Casimir bounds for a Heisenberg magnet on an infinite decorated chain of three sites per cell

Site i has spin sᵢ and spin vector Sᵢ (ħ = 1). H is the sum of h over all shifts of the site numbers by multiples of 3. Enclose the ground-state energy per cell, e₀, for
  (a) h = S₁·S₂ + 2S₁·S₃ + S₁·S₄ + 2S₂·S₄, with all spins 1/2
  (b) h = 3S₁·S₂ − S₁·S₃ + 2S₁·S₄ − S₂·S₄, with spin 2 on sites 1 and 2; 3/2 on site 3
  (c) h = 3S₁·S₂ + 3S₁·S₃ + 2S₁·S₄ + 2S₂·S₄, with all spins 3/2
  (d) h = 3S₁·S₂ + S₁·S₃ + S₁·S₄ + 2S₂·S₄, with all spins 1/2

Bounds are rounded outwards (lower ones down, upper ones up). Percentages come from the rounded numbers as printed.

(a) Giving each term its own lowest eigenvalue, e₀ ≥ −9/2. Larger blocks can do better, and the addition of angular momenta solves some of them. Translates of a term count as the same term.

If the spins of two groups of sites add up to p ≥ q, the scalar product of their spin vectors is at least −q(p + 1). Allowing stars (a site with some of its neighbours), write h as the sum of the left sides in
  S₄·(S₂ + S₆) ≥ −(1/2)·2 = −1
  (1/2)S₄·(S₂ + S₅ + S₆) ≥ −(1/2)·(1/2)·(5/2) = −5/8
  (1/2)S₄·(S₁ + S₂ + S₅ + S₆ + S₇) ≥ −(1/2)·(1/2)·(7/2) = −7/8
The shared terms add up: 1 + 1/2 + 1/2 = 2 for S₂·S₄, S₁·S₃; 1/2 + 1/2 = 1 for S₁·S₂; (1/2)·2 = 1 for S₁·S₄. So e₀ ≥ −5/2 = −2.5. Allowing fully connected groups gains nothing.

For an upper bound, take the state, repeated every three sites, with
  S₂ + S₆ (spin 1) and S₄ coupled to spin 1/2 up, with scalar product −1 and ⟨S₂ᶻ⟩ = ⟨S₆ᶻ⟩ = 1/3, ⟨S₄ᶻ⟩ = −1/6
In a group of sites at its largest spin p, Sᵢ acts as sᵢ/p times the group's spin, and an inner bond gives sᵢsⱼ. The moments follow from a rule: if spins p and q are coupled to total spin S with Sᶻ = S, the first has the mean z component [S(S+1) + p(p+1) − q(q+1)]/(2S + 2). A bond between separate factors of the state gives ⟨Sᵢᶻ⟩⟨Sⱼᶻ⟩. This gives ⟨h⟩ = (−1/6)·(1/3) + 2·(−1/2) + (−1/6)·(−1/6) + 2·(−1/2) = −73/36 ≤ −2.0277.

Hence −2.5 ≤ e₀ ≤ −2.0277, a gap of 23% of the trial energy's depth below the spectrum's mean (at 0). A ring of 12 sites gives −2.064 (uncertified).

(b) Term by term, e₀ ≥ −37.

Allowing stars, write h as the sum of the left sides in
  −S₁·S₃ ≥ −3
  −S₂·S₄ ≥ −4
  2S₁·S₂ ≥ −2·2·3 = −12
  S₄·(S₁ + S₅ + S₇) ≥ −2·7 = −14
Here 2 + 1 = 3 for S₁·S₂; 1·2 = 2 for S₁·S₄. So e₀ ≥ −33. Allowing fully connected groups gains nothing.

For an upper bound, take the state, repeated every six sites, with
  S₁ᶻ = S₅ᶻ = 2, S₂ᶻ = S₄ᶻ = −2, S₃ᶻ = 3/2, S₆ᶻ = −3/2
Two cells give e₀ ≤ [3·2·(−2) − 2·(3/2) + 2·2·(−2) − (−2)·(−2) + 3·(−2)·2 − (−2)·(−3/2) + 2·(−2)·2 − 2·2]/2 = −27.

Hence −33 ≤ e₀ ≤ −27, a gap of 22% of the trial energy's depth below the spectrum's mean (at 0).

(c) Term by term, e₀ ≥ −75/2.

Allowing stars, write h as the sum of the left sides in
  S₁·(S₂ + S₃) ≥ −(3/2)·4 = −6
  S₄·(S₂ + S₅ + S₆) ≥ −(3/2)·(11/2) = −33/4
  S₄·(S₁ + S₂ + S₅ + S₆ + S₇) ≥ −(3/2)·(17/2) = −51/4
Here 1 + 1 + 1 = 3 for S₁·S₂, S₁·S₃; 1 + 1 = 2 for S₂·S₄; 1·2 = 2 for S₁·S₄. So e₀ ≥ −27.

Over all pairs of a group with total spin S, Σ Sᵢ·Sⱼ = [S(S+1) − Σ sᵢ(sᵢ+1)]/2. Allowing fully connected groups, write h as the sum of the left sides in
  2S₁·S₃ ≥ −2·(3/2)·(5/2) = −15/2
  S₁·(S₂ + S₃) ≥ −6
  2[S₁·S₂ + S₁·S₄ + S₂·S₄] ≥ 2(3/4 − 3·(15/4))/2 = −21/2
Here 2 + 1 = 3 for S₁·S₃; 1 + 2 = 3 for S₁·S₂. So e₀ ≥ −24.

For an upper bound, take the state, repeated every three sites, with
  S₂ + S₃ (spin 3) and S₁ coupled to spin 3/2 up, with scalar product −6 and ⟨S₁ᶻ⟩ = −9/10, ⟨S₂ᶻ⟩ = ⟨S₃ᶻ⟩ = 6/5
This gives ⟨h⟩ = 3·(−3) + 3·(−3) + 2·(−9/10)·(−9/10) + 2·(6/5)·(−9/10) = −18.54.

Hence −24 ≤ e₀ ≤ −18.54, a gap of 29% of the trial energy's depth below the spectrum's mean (at 0).

(d) Term by term, e₀ ≥ −21/4.

Allowing stars, write h as the sum of the left sides in
  S₁·S₂ ≥ −(1/2)·(3/2) = −3/4
  S₄·(S₂ + S₅) ≥ −1
  (1/2)S₄·(S₂ + S₅ + S₆) ≥ −(1/2)·(1/2)·(5/2) = −5/8
  (1/2)S₄·(S₁ + S₂ + S₅ + S₆ + S₇) ≥ −(1/2)·(1/2)·(7/2) = −7/8
Here 1 + 1 + 1/2 + 1/2 = 3 for S₁·S₂; 1 + 1/2 + 1/2 = 2 for S₂·S₄; 1/2 + 1/2 = 1 for S₁·S₃; (1/2)·2 = 1 for S₁·S₄. So e₀ ≥ −13/4 = −3.25.

Allowing fully connected groups, write h as the sum of the left sides in
  S₁·S₂ ≥ −3/4
  S₄·(S₂ + S₅ + S₆) ≥ −(1/2)·(5/2) = −5/4
  S₁·S₂ + S₁·S₄ + S₂·S₄ ≥ (3/4 − 3·(3/4))/2 = −3/4
Here 1 + 1 + 1 = 3 for S₁·S₂; 1 + 1 = 2 for S₂·S₄. So e₀ ≥ −11/4 = −2.75.

For an upper bound, take the state, repeated every three sites, with
  the singlet S₁·S₂ = −3/4
  S₃ᶻ = 1/2
This gives ⟨h⟩ = 3·(−3/4) = −9/4 = −2.25.

Hence −2.75 ≤ e₀ ≤ −2.25, a gap of 22% of the trial energy's depth below the spectrum's mean (at 0). A ring of 12 sites gives −2.400.